³⁰Si in Elliott's model with Majorana exchange, spin–orbit coupling and pairing: Casimir bounds

³⁰Si is modelled as six protons and eight neutrons in the sd shell, a finite basis of six oscillator orbitals, outside ¹⁶O. In MeV,
H = −0.05 Q·Q − 0.2 M − 2 Σl·s − 0.2 P,
where Q = Σ √(16π/5) r²Y₂ is Elliott's quadrupole operator within the shell (oscillator length 1), M sums the exchange of positions over all pairs, Σl·s is the spin–orbit coupling, and P is isovector pairing, which has the eigenvalue 6 on one fully coherent L = S = 0 pair. Bound the ground-state energy E.

Bounds are rounded outwards (lower ones down, upper ones up). Gaps come from the printed numbers.

E is at least the sum of the terms' separate minima, which group theory bounds. Q·Q = 4C − 3L(L + 1) ≤ 4C, with the SU(3) Casimir C = λ² + μ² + λμ + 3λ + 3μ. The orbital symmetry is a Young diagram of 14 boxes, with at most four columns (for the four spin–isospin states), the first two holding at least 8. Its greatest C comes from giving its rows to orbitals (n_z, n_x, n_y) in an extreme order, with λ = Σ(n_z − n_x) and μ = Σ(n_x − n_y). For [4 4 4 2],
4·(2,0,0) + 4·(1,1,0) + 4·(0,2,0) + 2·(1,0,1) = (14, 12, 2), so (λ, μ) = (2, 10) and C = 160.
Another order gives 4·(2,0,0) + 4·(1,1,0) + 4·(1,0,1) + 2·(0,2,0) = (16, 8, 4), so (λ, μ) = (8, 4) and C = 148.
M is fixed by the diagram, as pairs in a row minus pairs in a column: 19 − 18 = 1.
The best eight of the 16 diagrams are:
diagram | quanta | (λ, μ) | C | M | −0.2 C − 0.2 M
[4 4 4 2] | (14, 12, 2) | (2, 10) | 160 | 1 | −32.2
[4 4 4 1 1] | 4·(2,0,0) + 4·(1,1,0) + 4·(0,2,0) + (1,0,1) + (0,1,1) = (13, 13, 2) | (0, 11) | 154 | −1 | −30.6
[4 4 3 3] | 4·(2,0,0) + 4·(1,1,0) + 3·(1,0,1) + 3·(0,2,0) = (15, 10, 3) | (5, 7) | 145 | −1 | −28.8
[4 4 3 2 1] | 4·(2,0,0) + 4·(1,1,0) + 3·(0,2,0) + 2·(1,0,1) + (0,1,1) = (14, 11, 3) | (3, 8) | 130 | −4 | −25.2
[4 4 2 2 2] | 4·(2,0,0) + 4·(1,1,0) + 2·(1,0,1) + 2·(0,2,0) + 2·(0,1,1) = (14, 10, 4) | (4, 6) | 106 | −7 | −19.8
[4 3 3 3 1] | 4·(2,0,0) + 3·(1,1,0) + 3·(1,0,1) + 3·(0,2,0) + (0,1,1) = (14, 10, 4) | (4, 6) | 106 | −7 | −19.8
[4 4 3 1 1 1] | 4·(2,0,0) + 4·(1,1,0) + 3·(1,0,1) + (0,2,0) + (0,1,1) + (0,0,2) = (15, 7, 6) | (8, 1) | 100 | −7 | −18.6
[4 3 3 2 2] | 4·(2,0,0) + 3·(1,1,0) + 3·(0,2,0) + 2·(1,0,1) + 2·(0,1,1) = (13, 11, 4) | (2, 7) | 94 | −9 | −17

Next, l·s is 1 in d5/2, 0 in s1/2 and −3/2 in d3/2. Filling in that order with protons and with neutrons, Σl·s ≤ [6·1] + [6·1 + 2·0] = 12. The SO(5) quasi-spin Casimir gives P = (14 − v)(16 − v)/8 + [t(t + 1) − T(T + 1)]/2, when v nucleons of isospin t are unpaired. For T ≥ 1, its greatest values are 27 at (v, t, T) = (0, 0, 1), 22 at (0, 0, 3), 21 at (2, 1, 1), 19 at (2, 1, 2) and 18 at (2, 0, 2). Together, E ≥ −32.2 − 2·12 − 0.2·27 = −61.6 MeV.

The density-matrix conditions DQG (⟨O†O⟩ ≥ 0 for O quadratic in the nucleon operators) and T1, T2 (⟨O†O + OO†⟩ ≥ 0 for cubic O), averaged over isospin with ⟨T²⟩ ≥ 2, treat the terms together. The caps Q·Q ≤ 640, M ≤ 1, Σl·s ≤ 12 and P ≤ 27 can be added to them. Gaps to the best upper bound are shares of the quadrupole energy's cap, 32 MeV, and the relaxations' means are uncertified.
method | bound | gap | ⟨Q·Q⟩ | ⟨M⟩ | ⟨Σl·s⟩ | ⟨P⟩ | time
separate minima | ≥ −61.60 | 69% | – | – | – | – | –
DQG | ≥ −52.50 | 40% | 863.12 | 1.73 | 2.09 | 24.01 | 80 ms
DQG, caps | ≥ −47.97 | 26% | 640.00 | −0.99 | 5.87 | 22.05 | 80 ms
DQG, T1, T2 | ≥ −42.69 | 9.4% | 580.66 | −0.44 | 5.14 | 17.31 | 0.9 s
DQG, T1, T2, caps | ≥ −42.69 | 9.4% | 580.66 | −0.44 | 5.14 | 17.31 | 0.9 s
Hartree–Fock | ≤ −35.22 | – | 489.04 | −1.42 | 4.53 | 10.00 | 0.1 s
diagonalization | ≤ −39.67 | – | 541.93 | −1.04 | 4.83 | 15.63 | 6 s

The DQG optimum exceeds Q·Q's cap by 223.12 and M's cap by 0.73. Adding one cap alone raises its bound to −47.97 for Q·Q and −52.19 for M, and the others change nothing to these digits. With T1 and T2, the caps add nothing to these digits. In the best trial state, the terms fall short of their caps by 0.05·(640 − 541.93) ≈ 4.90 MeV (Q·Q), 0.2·(1 − (−1.04)) ≈ 0.41 MeV (M), 2·(12 − 4.83) ≈ 14.34 MeV (Σl·s) and 0.2·(27 − 15.63) ≈ 2.27 MeV (P). In all, −42.69 ≤ E ≤ −39.67 MeV, with the lower bound from the row for DQG, T1 and T2, whose own certificate isn't printed. Since no other term can pass its cap, the ground state has ⟨Q·Q⟩ ≥ (39.67 − 0.2·1 − 2·12 − 0.2·27)/0.05 ≥ 201.